Temple and Schur bounds for Mn₄ as an open chain of 4

Site 1 is Mn³⁺ (s = 2); sites 2, 3, 4 are Mn⁴⁺ (s = 3/2). H = Σ J Sᵢ·Sⱼ over 3 bonds (model values, cm⁻¹):
J = 34 on 3–4
J = 30 on 2–3
J = 18 on 1–2
Bound E(S), the lowest energy of total spin S, and find the ground state's spin.

Bounds are rounded outwards (lower ones down, upper ones up), and the squared elements w and the terms of Schur's sum are rounded up. Errors and differences come from the printed numbers.

With S(…) summing spins, H is H₀ = 30 S(2,4)·S₃ plus V = 18 S₁·S₂ + 4 S₃·S₄. If S(2,4) and S(2,3,4) have spins a and b, H₀ has Kambe's levels ε = −15 a(a+1) + 15 b(b+1) − 56.25. Piece by piece,
  18 S₁·S₂ ≥ −18×(3/2)×(2 + 1) = −81
  4 S₃·S₄ ≥ −4×(3/2)×(3/2 + 1) = −15
So V ≥ −81 − 15 = −96.

By Weyl, a sector's nth level is at least its nth ε − 96; ρ is this bound for n = 2. Its first Kambe state has ⟨H⟩ = η ≥ E, where each bond of V adds J × projection factors × the dot product of the groups it joins. V's squared elements w to other states follow from 6j symbols, and only nonzero ones are listed. Temple gives E ≥ η − Σw/(ρ − η) if η < ρ. The Schur complement gives E ≥ L if L < ρ and Σ w/(ε − 96 − L) ≤ η − L.

S = 1/2, 7 multiplets: (a, b) = (3, 3/2) at ε = −180, (3, 5/2) at −105, (2, 3/2) at −90, (1, 3/2) at −30, …
  η = −180 + 18×(4/5)×(−9/2) + 4×(1/2)×(−6) = −256.8, and ρ = −201.
  To (3, 5/2) at −105: w = 18²×6/25 = 77.76
  To (2, 3/2) at −90: w = (6×18 + 5×4)²×63/2000 < 516.1
  To (2, 5/2) at −15: w = 18²×3/500 = 1.944
  Temple: E ≥ −256.8 − 595.804/55.8 ≥ −267.48.
  Schur: L = −264.61 works, as 77.76/63.61 + 516.1/78.61 + 1.944/153.61 ≤ 1.223 + 6.566 + 0.013 = 7.802 ≤ 7.81.

S = 3/2, 11 multiplets: (a, b) = (3, 3/2) at ε = −180, (2, 1/2) at −135, (3, 5/2) at −105, (2, 3/2) at −90, …
  η = −180 + 18×(4/5)×(−3) + 4×(1/2)×(−6) = −235.2, and ρ = −231.
  To (2, 1/2) at −135: w = 18²×63/40 = 510.3
  To (3, 5/2) at −105: w = 18²×21/25 = 272.16
  To (2, 3/2) at −90: w = (4×18 + 5×4)²×63/2000 < 266.7
  To (2, 5/2) at −15: w = 18²×21/1000 = 6.804
  Temple: E ≥ −235.2 − 1055.964/4.2 ≥ −486.62, worse than Weyl's −276.
  Schur: L = −260.62 works, as 510.3/29.62 + 272.16/59.62 + 266.7/74.62 + 6.804/149.62 ≤ 17.229 + 4.565 + 3.575 + 0.046 = 25.415 ≤ 25.42.

S = 5/2, 12 multiplets: (a, b) = (3, 3/2) at ε = −180, (2, 1/2) at −135, (3, 5/2) at −105, (2, 3/2) at −90, …
  η = −180 + 18×(4/5)×(−1/2) + 4×(1/2)×(−6) = −199.2, and ρ = −231.
  To (2, 1/2) at −135: w = 18²×49/20 = 793.8
  To (3, 5/2) at −105: w = 18²×36/25 = 466.56
  To (2, 3/2) at −90: w = (2×18 + 15×4)²×7/2000 = 32.256
  To (2, 5/2) at −15: w = 18²×9/250 = 11.664
  Temple fails, as η ≥ ρ.
  Schur: L = −250.33 works, as 793.8/19.33 + 466.56/49.33 + 32.256/64.33 + 11.664/139.33 ≤ 41.066 + 9.458 + 0.502 + 0.084 = 51.11 ≤ 51.13.

S = 7/2, 10 multiplets: (a, b) = (3, 3/2) at ε = −180, (3, 5/2) at −105, (2, 3/2) at −90, (1, 3/2) at −30, …
  η = −180 + 18×(4/5)×3 + 4×(1/2)×(−6) = −148.8, and ρ = −201.
  To (3, 5/2) at −105: w = 18²×36/25 = 466.56
  To (2, 3/2) at −90: w = (4×18 − 5×4)²×63/2000 = 85.176
  To (2, 5/2) at −15: w = 18²×9/250 = 11.664
  Temple fails, as η ≥ ρ.
  Schur: L = −209.24 works, as 466.56/8.24 + 85.176/23.24 + 11.664/98.24 ≤ 56.622 + 3.666 + 0.119 = 60.407 ≤ 60.44.

Diagonalization certifies −261.5559 ≤ E(1/2) ≤ −261.5558. Errors from that upper end, relative to η − E ≈ −256.8 + 261.5558 = 4.7558, with Schur and Ritz keeping the lowest Kambe states exactly:
  Weyl: ≥ −276 (304%)
  Temple: ≥ −267.48 (125%)
  1 state: ≥ −264.61 (64%), ≤ −256.8 (100%)
  2 states: ≥ −263.86 (48%), ≤ −257.72 (81%)
  3 states: ≥ −261.74 (3.9%), ≤ −261.25 (6.4%)
  5 states: ≥ −261.567 (0.24%), ≤ −261.539 (0.35%)
  6 states: ≥ −261.5578 (0.042%), ≤ −261.5503 (0.12%)
Second-order perturbation theory, −256.8 − 77.76/75 − 516.1/90 − 1.944/165 ≈ −263.58, is too low by 43% of η − E.

For other spins Weyl gives E(9/2) ≥ −201 from (3, 5/2), E(11/2) ≥ −96 from (3, 7/2), E(13/2) ≥ 39 from (3, 9/2). So S = 1/2 is lowest, by between −260.62 + 261.5558 = 0.9358 and −235.2 + 261.5559 = 26.3559 cm⁻¹.